Ground-state conditions on ⟨Z⟩ for the spin-1/2 XY model in a field on the doubled diamond lattice, J = (1, 1), h = 1.2

Spins 1/2 with Pauli matrices X, Y, Z sit on the infinite doubled diamond lattice (two copies, or layers, joined site by site). Its 3D cell has four sites (A1 to A4), and A4(1,0,0) is A4 shifted by (1,0,0) cells. Each cell's ten bonds form two symmetry classes:
class 1, J₁ = 1: A1–A4, A1–A4(1,0,0), A1–A4(0,1,0), A1–A4(0,0,−1), A2–A3, A2–A3(1,0,0), A2–A3(0,1,0), A2–A3(0,0,−1) (in a layer, making separate nets)
class 2, J₂ = 1: A1–A2, A3–A4 (rungs, making dimers)
H = Σ J (XᵢXⱼ + YᵢYⱼ) − h Σ Zᵢ counts each bond once, with h = 1.2. Bound m, the mean of ⟨Z⟩ over the sites, from both sides, for every periodic state that has the least energy per site, e.

Bounds and ranges are rounded outwards (lower ends down, upper ends up), and a tiny safety margin can shift even round values. Widths and percentages come from the printed numbers.

Let t₁, t₂ be the means of ⟨XX + YY⟩ over each class and m that of ⟨Z⟩ over the sites. Then e = 2t₁ + 0.5 t₂ − 1.2 m. Averaged over spin rotations about z, a bond has ⟨XX⟩ = ⟨YY⟩ = t/2. A ground state is stationary, ⟨[H, O]⟩ = 0 for any local O. It is also stable, ⟨P†[H, P]⟩ ≥ 0, as no local operator P can lower its energy (Bratteli–Kishimoto–Robinson). Both conditions are linear in the state, so they survive averaging over symmetries.

Call A1 site 0 and its neighbours A4, A4(1,0,0), A4(0,1,0), A4(0,0,−1), A2 sites 1 to 5. Then
  [H, X₀]/2i = −1.2 Y₀ − Z₀Y₁ − Z₀Y₂ − Z₀Y₃ − Z₀Y₄ − Z₀Y₅
  [H, Y₀]/2i = 1.2 X₀ + Z₀X₁ + Z₀X₂ + Z₀X₃ + Z₀X₄ + Z₀X₅
For P = aX₀ + ibY₀, stability reads a²(1.2 m − 2t₁ − 0.5 t₂) + 2ab(−1.2) + b²(1.2 m − 2t₁ − 0.5 t₂) ≥ 0 for all real a and b. In particular a = ±b gives 2.4 m − 4t₁ − t₂ − 2.4 ≥ 0 and 2.4 m − 4t₁ − t₂ + 2.4 ≥ 0.

Any state bounds e from above. These repeat a unit along the given cell vectors, perhaps with commuting or disjoint gates on top, so that interval arithmetic can evaluate them on the infinite lattice.
optimized unit | repeated by | e ≤
four unentangled spins | (1,0,0) (0,1,0) (0,0,1) | −2.6439
four spins with 10 commuting gates exp(−iθSᶻSᶻ), one a bond, in local axes | (1,0,0) (0,1,0) (0,0,1) | −2.7774
one 16-site cluster | (1,0,0) (1,−1,1) (0,2,2) | −2.7313
one 16-site cluster joined by four 4-site gates | (1,1,1) (1,0,2) (1,−1,−1) | −2.7732

The matrix ⟨P†Q⟩ over any list of operators is positive semidefinite in every state. A ground state averaged over symmetries keeps its energy, so entries can be equated under translations and 96 point operations, and many vanish or coincide by spin symmetries and time reversal. Optimizing over the remaining entries, or moments, is a semidefinite program, whose dual certificate is verified in interval arithmetic. The list is centred on A1, with 1 included, and reach is the sum of an operator's sites' distances from the centre, in bonds. This positivity uses X, Y, Z to reach 2 (66); H's own bond strings to reach 3 (50); other Pauli strings on bonds to reach 1 (35); products of spins two steps apart to reach 2 (234). Stability uses X, Y, Z to reach 2 (66); bond strings to reach 1 (45). The equations come from those short products O of two listed operators whose commutator needs no new moment. Each row minimizes and maximizes m, and also e where no trial energy is assumed.
row | constraints | moments | equations | m | width, of the possible 2 | e | seconds for m
1 | positivity, and e at most the unentangled state's | 290 | 0 | −0.082 to 0.490 | 29% | ≥ −2.8802 | 2
2 | positivity, and e at most the best trial state's | 290 | 0 | 0.012 to 0.390 | 19% | ≥ −2.8802 | 3
3 | positivity and stationarity, with no trial state | 290 | 4 | −1.000 to 1.000 | 100% | −2.8800 to 2.8800 | 1
4 | row 3, and stability for P on one site | 290 | 4 | −0.555 to 1.000 | 78% | −2.8800 to −1.1999 | 2
5 | row 3, and stability for sums of one-site operators | 321 | 5 | −0.251 to 0.705 | 48% | −2.8800 to −1.1999 | 2
6 | row 5, with bond strings in those sums | 407 | 17 | −0.073 to 0.687 | 38% | −2.8798 to −1.1999 | 2
7 | row 6 without stationarity | 407 | 0 | −0.073 to 0.687 | 38% | −2.8802 to −1.1999 | 2
8 | row 6, and e at most the best trial state's | 407 | 17 | 0.080 to 0.325 | 12% | ≥ −2.8798 | 2
9 | row 8 with longer lists | 1033 | 44 | 0.118 to 0.296 | 8.9% | ≥ −2.8502 | 16

Row 9 takes X, Y, Z to reach 3 (174); three-spin products to reach 2 (270) for positivity and X, Y, Z to reach 3 (174) for stability. The trial energy alone (row 2) leaves a window of 0.378, stability and stationarity alone (row 6) leave 0.76, and together (row 8) they leave 0.245. With no wavefunction at all, the conditions prove e ≤ −1.1999, which is weaker than even the unentangled state.

The rows' certificates aren't printed. Row 9 gives the best lower bound on e, and a trial state the best upper one. So −2.8502 ≤ e ≤ −2.7774, which is 0.1335 to 0.2063 below the unentangled state's −2.6439. Diagonalizing 16 sites with periods (1,1,1) (1,−1,1) (1,−1,−1) gives an uncertified −2.8824, which the lower bound rules out for the infinite lattice.
The result is 0.118 ≤ m ≤ 0.296, from row 9. The unentangled state has 0.240, and the best trial state has 0.213. Row 8 also bounds other symmetry-averaged means:
mean | proved range
t₁ | −1.118 to −0.927
t₂ | −1.272 to −0.741
XX on A1–A3 (2 steps apart) | 0.331 to 0.515
XX on A1–A1(1,0,0) (2 steps apart) | 0.358 to 0.504
XX on A1–A4(1,1,0) (3 steps apart) | −0.535 to −0.234
XX on A1–A2(1,0,0) (3 steps apart) | −0.520 to −0.278

At other fields, row 6 needs no trial state to give:
h | m | e | width of e's range, relative to its lower end
0.45 | −0.287 to 0.543 | −2.7788 to −0.6557 | 76%
0.7 | −0.216 to 0.601 | −2.8019 to −0.7904 | 72%
0.95 | −0.145 to 0.648 | −2.8355 to −0.9638 | 66%
1.45 | −0.002 to 0.723 | −2.9349 to −1.4499 | 51%
1.7 | 0.068 to 0.758 | −3.0009 to −1.6999 | 43%
2.2 | 0.199 to 0.828 | −3.1668 to −2.1999 | 31%